Charge transfer with three strictly correlated electrons on 6 sites of a triangular lattice

A finite lattice model has three electrons, at most one per site. Along two unit vectors at 60°, the sites are A (1,0), B (2,0), C (0,1), D (1,1), E (2,1), F (1,2):

   A B
  C D E
     F

The gate-screened pair energy 100(1/r − 1/√(r² + 9)) is rounded to w = 68, 29, 22 at squared distances r² = 1, 3, 4. For 0 ≤ x ≤ 1 the mean occupations are ρ = A 1 − x, B 0.6, C x, D 0.3, E 0.6, F 0.5. A plan is a mixture of configurations (lists of occupied sites) with these means, and V(x) is the least mean repulsion of any plan.

The pair energies are
   B  C  D  E  F
A 68 68 68 29 22
B    29 68 68 29
C       68 22 29
D          68 68
E             68

Lower bounds. For a potential u on the sites, let c be the least of repulsion minus summed u over the 20 configurations. Averaging over a plan gives V(x) ≥ c + Σ u_i ρ_i(x), a line of slope u_C − u_A. Each u below is optimal at the stated x, and a configuration that attains c is in brackets.
1. At x = 0, u = (46, 46, 0, 46, 46, 0) has c = 165 − 138 = 27 (ABE) and Σuρ = 115 − 46x, so V ≥ 142 − 46x.
2. At x = 1, u = (0, 0, 0, 39, 32, 0) has c = 119 − 32 = 87 (ACE) and Σuρ = 30.9, so V ≥ 117.9.
3. Lines 1 and 2 cross at x ≈ 0.52, where u = (32, 32, 0, 46, 32, 0) has c = 119 − 64 = 55 (ABF) and Σuρ = 84.2 − 32x, so V ≥ 139.2 − 32x.
4. Lines 2 and 3 cross at x ≈ 0.67, where u = (7, 7, 0, 46, 32, 0) has c = 119 − 39 = 80 (ACE) and Σuρ = 44.2 − 7x, so V ≥ 124.2 − 7x.

Upper bounds. At both ends, and wherever the highest line changes, a plan attains it:
x = 0: 0.4 ABF + 0.3 ADE + 0.2 ABE + 0.1 AEF costs 0.4·119 + 0.3·165 + 0.2·165 + 0.1·119 = 142.
Lines 1 and 3, x = 2.8/14 = 0.2: 0.4 ABF + 0.3 ADE + 0.2 BCE + 0.1 AEF costs 0.4·119 + 0.3·165 + 0.2·119 + 0.1·119 = 132.8.
Lines 3 and 4, x = 15/25 = 0.6: 0.4 BCF + 0.3 ADE + 0.2 BCE + 0.1 AEF costs 0.4·87 + 0.3·165 + 0.2·119 + 0.1·119 = 120.
Lines 4 and 2, x = 6.3/7 = 0.9: 0.4 BCF + 0.3 CDE + 0.2 BCE + 0.1 AEF costs 0.4·87 + 0.3·158 + 0.2·119 + 0.1·119 = 117.9.
x = 1: 0.4 BCF + 0.3 CDE + 0.2 BCE + 0.1 CEF costs 0.4·87 + 0.3·158 + 0.2·119 + 0.1·119 = 117.9.
Mixing neighbouring plans attains it in between, so V is exact throughout. Its greatest sag below its end-to-end chord is 7.54, and relative to that the largest gap was 60% with 2 lines and 22% with 3.

At a kink two potentials are optimal, so their difference stops a combination of counts n from fluctuating:
x | slope | in every optimal plan
0.2 | −46 → −32 | n(CDF) = 1
0.6 | −32 → −7 | n(AB) = 1
0.9 | −7 → 0 | n(CEF) = 2
For any bias b between −32 and −7, V(x) − bx is least at x = 0.6.